Ground-state positivity for six Pauli strings on three qubits

Each site has a spin ½ with Pauli matrices X, Y, Z, and a string is a product of these. Without a trial state, bound ⟨O⟩ from below in every ground state, for
  (a) H = −2Z₁ + X₂ + Z₃ + 2Y₃ − 2Z₁Z₃ − 2X₁X₂X₃
    O = X₁X₂X₃
  (b) H = 3Z₁ + X₂ − 4Z₃ − Y₃ − 4Z₁Z₃ + X₁X₂X₃
    O = Z₃
  (c) H = 3Z₁ − 2X₂ + 3Z₃ − 2Y₃ − 3Z₁Z₃ − X₁X₂X₃
    O = −Z₃

Lower bounds are rounded down. Percentages come from the rounded numbers as printed.

(a) No operator A can lower a ground state's energy E₀, so ⟨A†[H, A]⟩ = ⟨A†(H − E₀)A⟩ ≥ 0. Write Re for the Hermitian part. Squares have nonnegative means in any state. A commutator with H has mean 0 in any eigenstate. Take
  A₁ = 8Y₃ + 5iX₁X₂Z₃ + 11Z₁Y₃ − 8iX₃
    [H, A₁] = −32Z₁Y₃ + 20Y₁X₂Z₃ − 4Y₃ + 10iZ₁X₃ + 28iX₃ − 20X₁X₂X₃ − 32Z₃ + 20Y₁X₂ − 32iX₁X₂Z₃
    Re(A₁†[H, A₁]) = −768 − 280Z₁ + 744Z₁Z₃ + 366Z₃ − 356Y₃ + 370Y₁X₂Y₃ + 496X₁X₂X₃ − 220Y₁X₂Z₃
  A₂ = 9Z₃ − 6iX₁X₂Y₃ − 5iX₃
    [H, A₂] = −24Y₁X₂Y₃ − 12X₁X₂X₃ + 10Y₃ + 36iX₃ − 44Z₃ − 20Z₁Y₃ + 36iX₁X₂Y₃
    Re(A₂†[H, A₂]) = −792 + 144Z₁ − 122Z₃ − 544Y₃ + 100Z₁Z₃ + 588X₁X₂X₃ + 120Y₁X₂Z₃ − 120Y₁X₂
  A₃ = 7 + Z₃ + 7Y₃ − 5Z₁Z₃ + 3iX₁X₂Z₃
    A₃†A₃ = 133 + 14Z₃ + 98Y₃ − 70Z₁Z₃ − 10Z₁ − 42X₁X₂X₃ + 30Y₁X₂
  i[H, Y₁X₂X₃]/2 = −2X₁X₂X₃ − Y₁X₂Y₃ + 2Y₁X₂Z₃ + 2Z₁, whose mean is 0
  i[H, X₁X₂Y₃]/2 = 2Y₁X₂Y₃ + X₁X₂X₃ + 2Z₃, whose mean is 0
  i[H, X₁X₂Z₃]/2 = 2Y₁X₂Z₃ − 2X₁X₂X₃ + 2Y₁X₂ − 2Y₃, whose mean is 0
Let W = Re(A₁†[H, A₁]) + 2Re(A₂†[H, A₂]) + 13A₃†A₃ + 65(i[H, Y₁X₂X₃]/2) − 152(i[H, X₁X₂Y₃]/2) − 75(i[H, X₁X₂Z₃]/2), and compare it with O term by term:
operator | coefficient in W | in 994·O
X₁X₂X₃ | 496 + 2·588 + 13·(−42) + 65·(−2) − 152 − 75·(−2) = 994 | 994
Z₁ | −280 + 2·144 + 13·(−10) + 65·2 = 8 | 0
Z₁Z₃ | 744 + 2·100 + 13·(−70) = 34 | 0
Z₃ | 366 + 2·(−122) + 13·14 − 152·2 = 0 | 0
Y₃ | −356 + 2·(−544) + 13·98 − 75·(−2) = −20 | 0
Y₁X₂Y₃ | 370 + 65·(−1) − 152·2 = 1 | 0
Y₁X₂Z₃ | −220 + 2·120 + 65·2 − 75·2 = 0 | 0
Y₁X₂ | 2·(−120) + 13·30 − 75·2 = 0 | 0
1 | −768 + 2·(−792) + 13·133 = −623 | 0
So 994·O = W + 623 − 8Z₁ − 34Z₁Z₃ + 20Y₃ − Y₁X₂Y₃. As ⟨W⟩ ≥ 0 and no string's mean exceeds 1 in size, ⟨O⟩ ≥ (623 − 8 − 34 − 20 − 1)/994 = 40/71 ≥ 0.5633.

Numerically (uncertified) the mean is 0.667, of which the bound proves 84%.

(b) Take
  A₁ = 8Y₃ − 3iX₃ − 2iZ₁X₃ − 4iX₁X₂Z₃
    [H, A₁] = −40Z₁Y₃ + 64iZ₁X₃ + 64iX₃ + 24Y₁X₂Z₃ − 48Y₃ + 6Z₃ + 4Z₁Z₃ − 8X₁X₂X₃ − 36Y₁X₂ + 16iX₁X₂Z₃
    Re(A₁†[H, A₁]) = −768 − 736Z₁ + 872Z₁Z₃ + 736Z₃ + 58Y₃ − 504Y₁X₂Y₃ − 392X₁X₂X₃ + 24Z₁Y₃ + 32Y₁X₂
  A₂ = 5X₁X₂X₃ + 5iX₁X₂Y₃ + iX₁X₂Z₃ − 2Y₁X₂Y₃
    [H, A₂] = 14iY₁X₂X₃ − 30Y₁X₂Y₃ − 6Y₁X₂Z₃ − 28iX₁X₂Y₃ − 38X₁X₂X₃ + 10iX₁X₂Z₃ + 8Y₁X₂ − 10Z₃ + 2Y₃
    Re(A₂†[H, A₂]) = −260 − 170Z₁ + 152Z₁Z₃ − 4Z₁Y₃ + 302Z₃ − 4Y₃ − 52X₁X₂X₃ − 4Y₁X₂
  A₃ = 1 − Z₃ − Z₁Z₃ + Z₁
    A₃² = 4 − 4Z₃ − 4Z₁Z₃ + 4Z₁
  i[H, X₁X₂Y₃]/2 = −3Y₁X₂Y₃ − 4X₁X₂X₃ − Z₃, whose mean is 0
Let W = Re(A₁†[H, A₁]) + 6Re(A₂†[H, A₂]) + 439A₃² − 168(i[H, X₁X₂Y₃]/2):
operator | in W | in 960·O
Z₃ | 736 + 6·302 + 439·(−4) − 168·(−1) = 960 | 960
Z₁ | −736 + 6·(−170) + 439·4 = 0 | 0
Z₁Z₃ | 872 + 6·152 + 439·(−4) = 28 | 0
Y₃ | 58 + 6·(−4) = 34 | 0
Y₁X₂Y₃ | −504 − 168·(−3) = 0 | 0
X₁X₂X₃ | −392 + 6·(−52) − 168·(−4) = −32 | 0
Z₁Y₃ | 24 + 6·(−4) = 0 | 0
Y₁X₂ | 32 + 6·(−4) = 8 | 0
1 | −768 + 6·(−260) + 439·4 = −572 | 0
So 960·O = W + 572 − 28Z₁Z₃ − 34Y₃ + 32X₁X₂X₃ − 8Y₁X₂. Thus ⟨O⟩ ≥ (572 − 28 − 34 − 32 − 8)/960 = 47/96 ≥ 0.4895.

Numerically the mean is 0.651, of which the bound proves 75%.

(c) Take
  A₁ = 6X₃ + 5iY₃ + iZ₃ + 12iZ₁Y₃ + X₁X₂
    [H, A₁] = 42Z₁X₃ − 36iZ₁Y₃ + 36iY₃ + 6iY₁X₂ − 38X₃ + 10X₁X₂Z₃ + 24iZ₃ − 2X₁X₂Y₃ − 6iY₁X₂Z₃
    Re(A₁†[H, A₁]) = −456 + 498Z₁ + 468Z₁Z₃ + 42Z₁Y₃ − 520Z₃ + 104Y₃ − 42Y₁X₂Y₃ − 58X₁X₂X₃ + 6Y₁X₂Z₃ − 30Y₁X₂
  A₂ = 2X₁X₂X₃ + 7iX₁X₂Y₃ − iX₁X₂Z₃ + 8Y₁X₂Y₃
    [H, A₂] = −36iY₁X₂X₃ − 42Y₁X₂Y₃ + 6Y₁X₂Z₃ − 36iX₁X₂Y₃ + 38X₁X₂X₃ + 8iX₁X₂Z₃ − 6Y₁X₂ + 14Z₃ + 2Y₃
    Re(A₂†[H, A₂]) = −520 − 516Z₁ − 466Z₁Z₃ − 66Z₁Y₃ − 482Z₃ − 70Y₃ + 100X₁X₂X₃ + 16Y₁X₂
  i[H, X₃]/2 = −3Y₃ − 2Z₃ + 3Z₁Y₃, whose mean is 0
  i[H, X₁X₂Y₃]/2 = −3Y₁X₂Y₃ + 3X₁X₂X₃ + Z₃, whose mean is 0
Let W = Re(A₁†[H, A₁]) + Re(A₂†[H, A₂]) + 8(i[H, X₃]/2) − 14(i[H, X₁X₂Y₃]/2):
operator | in W | in 1032·O
Z₃ | −520 − 482 + 8·(−2) − 14 = −1032 | −1032
Z₁ | 498 − 516 = −18 | 0
Z₁Z₃ | 468 − 466 = 2 | 0
Z₁Y₃ | 42 − 66 + 8·3 = 0 | 0
Y₃ | 104 − 70 + 8·(−3) = 10 | 0
Y₁X₂Y₃ | −42 − 14·(−3) = 0 | 0
X₁X₂X₃ | −58 + 100 − 14·3 = 0 | 0
Y₁X₂Z₃ | 6 | 0
Y₁X₂ | −30 + 16 = −14 | 0
1 | −456 − 520 = −976 | 0
So 1032·O = W + 976 + 18Z₁ − 2Z₁Z₃ − 10Y₃ − 6Y₁X₂Z₃ + 14Y₁X₂. Thus ⟨O⟩ ≥ (976 − 18 − 2 − 10 − 6 − 14)/1032 = 463/516 ≥ 0.8972.

Numerically the mean is 0.937, of which the bound proves 96%.